Contact forces on a line: energy bounds for ABCD with masses 1 : 1 : 2 : 2

Particles on a continuous line, at zero total momentum, have H = Σpᵢ²/2mᵢ − Σgᵢⱼ δ(xᵢ − xⱼ), with ħ = 1, masses m_A = 1, m_B = 1, m_C = 2 and m_D = 2, and couplings g_AB = 1, g_AC = 0, g_AD = 1, g_BC = 2, g_BD = 4 and g_CD = 3. Bound the bottom E of the spectrum of ABCD, and test its stability.

Bounds given as decimals are rounded outwards (lower ones down, upper ones up), and decimal values of ε down. Percentages come from the printed numbers.

Pairs. If the kinetic energy is shared out as Σaᵢⱼpᵢⱼ², with pᵢⱼ conjugate to xᵢ − xⱼ, each attractive pair contributes at least −g²/4a. With μ the reduced mass, the naive a = 1/(6μ) drops the pairs' overall motion, and Hall and Post's a = (mᵢ + mⱼ)/(2μΣm) does not. Their optimized version also mixes spectators' momenta into each pᵢⱼ (particles are numbered alphabetically). Percentages are gaps to the best upper bound, relative to its size.
The attractive pairs AB, AD, BC, BD and CD get a = (1/3, 1/4, 1/4, 1/4, 1/6) and E ≥ −3/4 − 1 − 4 − 16 − 27/2 = −141/4 (127%), or a = (1/3, 3/8, 3/8, 3/8, 1/3) and E ≥ −3/4 − 2/3 − 8/3 − 32/3 − 27/4 = −43/2 (38%). With p₁₂ = (p₁ − p₂)/2 − (185/486)p₃ − (94/243)p₄, p₁₄ = (p₁ − p₄)/2 − (201/460)(p₂ + p₃), p₂₃ = (p₂ − p₃)/2 − (2/25)(p₁ + p₄), p₂₄ = (p₂ − p₄)/2 − (13/84)p₁ − (4/21)p₃ and p₃₄ = (p₃ − p₄)/2 − (5/68)p₁ − (2/17)p₂, the shares can be a = (0.3441, 0.3395, 0.3213, 0.5796, 0.3864), rounded down, and E ≥ −17.30 (11%).

Orderings. Cut space into the orderings of the particles, and split each contact's g into shares y and y′ for the two orderings that meet there. In one ordering, give the particles numbers u that step up by y from left to right. Completing the squares |∂ᵢΨ + 2mᵢuᵢΨ|², with Σmu shifted to 0, absorbs those shares and leaves the energy ε = −2[Σmu² − (Σmu)²/Σm], so E ≥ min ε. One choice is y = g/2. Another is Barta's, 2mᵢuᵢ = −∂ᵢ ln ψ for ψ = exp(−Σκᵢⱼ|xᵢ − xⱼ|) with κ = μg, and then ε is ψ's local energy. Mirror images are counted together.
Here κ = 1/2 (AB), 0 (AC), 2/3 (AD), 4/3 (BC), 8/3 (BD) and 3 (CD).
ordering | ε for y = g/2 | 2mu from ψ | its ε
ABCD | −185/12 | −7/6, −7/2, −5/3, 19/3 | −631/36
ABDC | −115/4 | −7/6, −7/2, 1/3, 13/3 | −415/36
ACBD | −65/3 | −7/6, −13/3, −5/6, 19/3 | −63/4
ACDB | −233/12 | −7/6, −13/3, 1, 9/2 | −63/4
ADBC | −103/4 | −7/6, −5, 11/6, 13/3 | −479/36
ADCB | −41/3 | −7/6, −5, 5/3, 9/2 | −71/4
BACD | −89/12 | −9/2, −1/6, −5/3, 19/3 | −751/36
BADC | −43/4 | −9/2, −1/6, 1/3, 13/3 | −535/36
BCAD | −3 | −9/2, −5/3, −1/6, 19/3 | −751/36
BDAC | −113/12 | −9/2, −1, 7/6, 13/3 | −63/4
CABD | −185/12 | −13/3, −7/6, −5/6, 19/3 | −63/4
CBAD | −101/12 | −13/3, −11/6, −1/6, 19/3 | −197/12
Halving is limited by ABDC, where u = (0, 1/2, 5/2, 4) and E ≥ −2[179/4 − (27/2)²/6] = −115/4 (85%). Barta's choice is limited by BACD, and gives E ≥ −751/36 (34%).

Best shares. Maximizing min ε, with y + y′ ≥ g at each contact, is a convex problem, whose solution is rounded here. The last column compares its multipliers with the orderings' probabilities in the best one-term trial state, each rounded so that they add up to 1.
ordering | y | ε | probability
ABCD | −0.888, 1.403, 1.727 | −15.62 | 0.120 / 0.118
ABDC | −1.011, 1.932, 1.273 | −15.62 | 0.133 / 0.153
ACBD | −0.403, 0.597, 2.031 | −15.62 | 0.107 / 0.105
ACDB | −0.429, 1.33, 1.969 | −15.61 | 0.151 / 0.152
ADBC | −0.465, 2.068, 0.485 | −15.61 | 0.109 / 0.119
ADCB | −0.454, 1.67, 1.515 | −15.63 | 0.138 / 0.133
BACD | 1.888, −0.303, 1.731 | −15.61 | 0.047 / 0.038
BADC | 2.011, 0.13, 1.269 | −15.62 | 0.053 / 0.050
BCAD | 1.549, 0.303, 1.454 | −15.62 | 0.035 / 0.030
BDAC | 2.007, 0.87, 0.429 | −15.61 | 0.046 / 0.044
CABD | 0.403, 0.238, 1.993 | −15.62 | 0.032 / 0.031
CBAD | 0.451, 0.762, 1.465 | −15.61 | 0.029 / 0.027
So E ≥ −15.63, and with six decimals in y, E ≥ −15.613 (0.41%, 0.1 s).

Upper bounds. The state exp(−Σ c × gap between neighbours) is continuous if each rate c depends only on the two groups that the gap separates, and an ordering then has weight Π1/c, as does its mirror image.
Barta's ψ has c = 7/6 (A|BCD), 9/2 (B|ACD), 13/3 (C|ABD), 19/3 (D|ABC), 14/3 (AB|CD), 11/2 (AC|BD) and 37/6 (AD|BC), and the weighted mean of its ε gives E ≤ −15.40. Rates (1.4, 4.3, 4.8, 6.2, 4.9, 5.5, 6.3) give −15.512, and a sum of six such terms gives −15.549 (7.7 s).

Result. The same method bounds the fragments, whose energies are the break-up thresholds. For the whole cluster, −15.613 ≤ E ≤ −15.549. The thresholds obey E(BCD) ≥ −14.275, E(ABD) ≥ −6.528, E(BD) + E(AC) ≥ −5.334 and E(ACD) ≥ −4.894, and the rest are no lower than the last, so ABCD is stable by at least 1.2.